Free energy of the two-species Widom–Rowlinson gas on a two-dimensional net with coordination 4 and 5

The infinite net has sites A, B, C and D in each cell (x,y). The bonds are A–A(0,1), A–B, A–C(−1,0), B–B(0,1), B–D, B–D(0,−1), C–C(0,1), C–D, C–D(0,−1) and their translates, where a bare letter means cell 0. Each site is empty (0, with n = 0) or holds a particle a or b (n = 1). cᵢⱼ is 1 for two particles of different species and otherwise 0. The Boltzmann weight has a factor (1 − cᵢⱼ) for each bond and 2^nᵢ for each site. Z sums these weights on a box of N sites with free boundaries. Bound p = lim (ln Z)/N, which is −βf per site.

Bounds are rounded outwards (lower ones down, upper ones up). Gaps and percentages come from the printed numbers.

Give the states 0, a, b independent probabilities (1/3, 2/3, 0) on every site, which breaks no exclusion. By Gibbs–Bogoliubov, p is at least any state's entropy plus its mean log weight, here 0.63651 + (2/3) ln 2, so p ≥ 1.0986.

Order the sites by y, then x, then letter, and write the weight as a product of one factor W per site, which depends on that site and on a few earlier ones, its shield. Summing over the last site turns its W into a number R(shield), and so on backwards, so each site multiplies Z by between min R and max R. Moving a positive factor from some sites in one W to their translates in another leaves p unchanged, and can make R more even. Each site is numbered 0, and its shield 1, 2, … is the first k of its list, but always includes those before the semicolon, with which it interacts.
A: C(−1,0), A(0,−1); D(0,−1), B(0,−1), D(−1,0), C(0,−1), A(1,−1), B(−1,0)
B: A, D(0,−1), B(0,−1); C(0,−1), A(1,−1), D(−1,0), C(−1,0), D(1,−1)
C: D(0,−1), C(0,−1); B, A(1,−1), D(1,−1), B(1,−1), A, C(1,−1)
D: C, B; A, D(−1,0), C(−1,0), A(1,−1), D(1,−1), B(1,−1)
Shield states are listed up to permuting the species. States that break an exclusion within the shield cannot occur, and are left out.

With nothing moved, only the sites that interact with site 0 matter.
A: W = (1 − c₀₁)(1 − c₀₂) · 2^n₀, so R(00) = 1 + 2×2 = 5, R(0a) = R(a0) = R(aa) = 1 + 2 = 3, R(ab) = 1.
B: With the exclusion already obeyed on 2–3, W = (1 − c₀₁)(1 − c₀₂)(1 − c₀₃) · 2^n₀, so R(000) = 1 + 2×2 = 5, R(a0b) = R(ab0) = R(abb) = 1, and otherwise R = 3.
C: With the exclusion already obeyed on 1–2, W = (1 − c₀₁)(1 − c₀₂) · 2^n₀, so R(00) = 1 + 2×2 = 5, R(0a) = R(a0) = R(aa) = 1 + 2 = 3.
D: W = (1 − c₀₁)(1 − c₀₂) · 2^n₀, so R(00) = 1 + 2×2 = 5, R(0a) = R(a0) = R(aa) = 1 + 2 = 3, R(ab) = 1.
Hence 1 × 1 × 3 × 1 ≤ e^(4p) ≤ 5 × 5 × 5 × 5, and 0.274 ≤ p ≤ 1.610.

At k = 2, move factors from 2 of A to 0 of A; 1 of B to 0 of A; 2 of C to 0 of C; 1 of C to 0 of D and 2 of D to 0 of B.
A: W = (1 − c₀₁)(1 − c₀₂) · 2^n₀ · (2/3)^(n₀ − n₂) · (3/5)^n₀, so R(00) = 1 + 2×4/5 = 13/5, R(0a) = R(aa) = 3/2 + 6/5 = 27/10, R(a0) = 1 + 4/5 = 9/5, R(ab) = 3/2.
B: With the exclusion already obeyed on 2–3, W = (1 − c₀₁)(1 − c₀₂)(1 − c₀₃) · 2^n₀ · (5/3)^n₁ · (2/5)^n₀, so R(000) = 1 + 2×4/5 = 13/5, R(00a) = R(0a0) = R(0aa) = 1 + 4/5 = 9/5, R(a0b) = R(ab0) = R(abb) = 5/3, and otherwise R = 3.
C: With the exclusion already obeyed on 1–2, W = (1 − c₀₁)(1 − c₀₂) · 2^n₀ · (3/4)^(n₀ − n₁ − n₂), so R(00) = 1 + 2×3/2 = 4, R(0a) = R(a0) = 4/3 + 2 = 10/3, R(aa) = 16/9 + 8/3 = 40/9.
D: W = (1 − c₀₁)(1 − c₀₂) · 2^n₀ · (3/4)^n₀ · (5/2)^n₂, so R(00) = 1 + 2×3/2 = 4, R(0a) = R(aa) = 5/2 + 15/4 = 25/4, R(a0) = R(ab) = 1 + 3/2 = 5/2.
Hence 3/2 × 5/3 × 10/3 × 5/2 ≤ e^(4p) ≤ 27/10 × 3 × 40/9 × 25/4, and 0.759 ≤ p ≤ 1.355.

At k = 3, move factors from 2 of A to 0 of A; 1 of B to 0 of A; 2 of C to 0 of C; 2 of D to 0 of B; 1 of D to 0 of C and 1,2 of D to 0,3 of C.
A: W = (1 − c₀₁)(1 − c₀₂) · (2/3)^(n₀ − n₂), so R(000) = R(00a) = 1 + 2×2/3 = 7/3, R(a00) = R(a0a) = R(a0b) = 1 + 2/3 = 5/3, R(ab0) = R(aba) = R(abb) = 3/2, and otherwise R = 5/2.
B: With the exclusion already obeyed on 2–3, W = (1 − c₀₁)(1 − c₀₂)(1 − c₀₃) · 2^(n₀ + n₁) · (3/5)^n₀, so R(000) = 1 + 2×6/5 = 17/5, R(00a) = R(0a0) = R(0aa) = 1 + 6/5 = 11/5, R(a0b) = R(ab0) = R(abb) = 2, and otherwise R = 22/5.
C: With the exclusion already obeyed on 1–2 and 1–3, W = (1 − c₀₁)(1 − c₀₂) · 2^n₀ · (3/4)^(n₀ − n₂) · (3/5)^(n₀ − n₀n₃) · (1/3)^c₀₃, so R(000) = 14/5, R(00a) = 3, R(0a0) = R(aa0) = 38/15, R(0aa) = R(aaa) = 4/3 + 2 = 10/3, R(0ab) = 2, R(a00) = 1 + 9/10 = 19/10, R(a0a) = 5/2.
D: With the exclusion already obeyed on 2–3, W = (1 − c₀₁)(1 − c₀₂) · 2^n₀ · (5/3)^(n₁ − n₁n₂ + n₂) · 3^c₁₂, and R = 1 + 2×2 = 5 always.
Hence 3/2 × 2 × 19/10 × 5 ≤ e^(4p) ≤ 5/2 × 22/5 × 10/3 × 5, and 0.837 ≤ p ≤ 1.303.

Next, arbitrary moved factors are optimized for each side separately, the lower one by a local search. The upper bound is then the Markov entropy decomposition, which replaces the entropy per site by that of a site given its shield. Gaps are relative to Δ ≈ 1.11, the midpoint of the best bounds.
k | shield states | p ≥ | p ≤ | gap/Δ | time
2 | 25 | 1.099 | 1.215 | 10% | 0.2 s
3 | 45 | 1.102 | 1.174 | 6.5% | 0.2 s
4 | 105 | 1.106 | 1.140 | 3.1% | 0.3 s
5 | 246 | 1.106 | 1.133 | 2.4% | 0.4 s
6 | 634 | 1.107 | 1.127 | 1.8% | 1 s
7 | 1,539 | 1.107 | 1.122 | 1.4% | 6 s
8 | 3,631 | 1.107 | 1.120 | 1.2% | 31 s

The table's best lower bound uses factors that break the symmetry as the product state does. The symmetric ones found give only 1.072. The Bethe approximation, 1.1053, lies 0.15% of Δ below the best lower bound. At k = 5, the upper bound is 1.610 with nothing moved, 1.271 with one-site factors, 1.157 with pairs, 1.135 with triples and 1.133 with four-site factors, as with all factors.

The local distribution that attains the k = 8 upper bound has, uncertified, ⟨nᵢ⟩ = 0.618, against 0.667 in the product state. With the weight 2^(nᵢ) changed to w^(nᵢ), the bounds on p are these.
w | product state ≥ | k = 5 ≥ | k = 5 ≤
5/4 | 0.810 | 0.840 | 0.872
3/2 | 0.916 | 0.934 | 0.966
5/3 | 0.980 | 0.994 | 1.025
2 | 1.098 | 1.106 | 1.133
5/2 | 1.252 | 1.255 | 1.277
3 | 1.386 | 1.386 | 1.404
5 | 1.791 | 1.7917 | 1.7978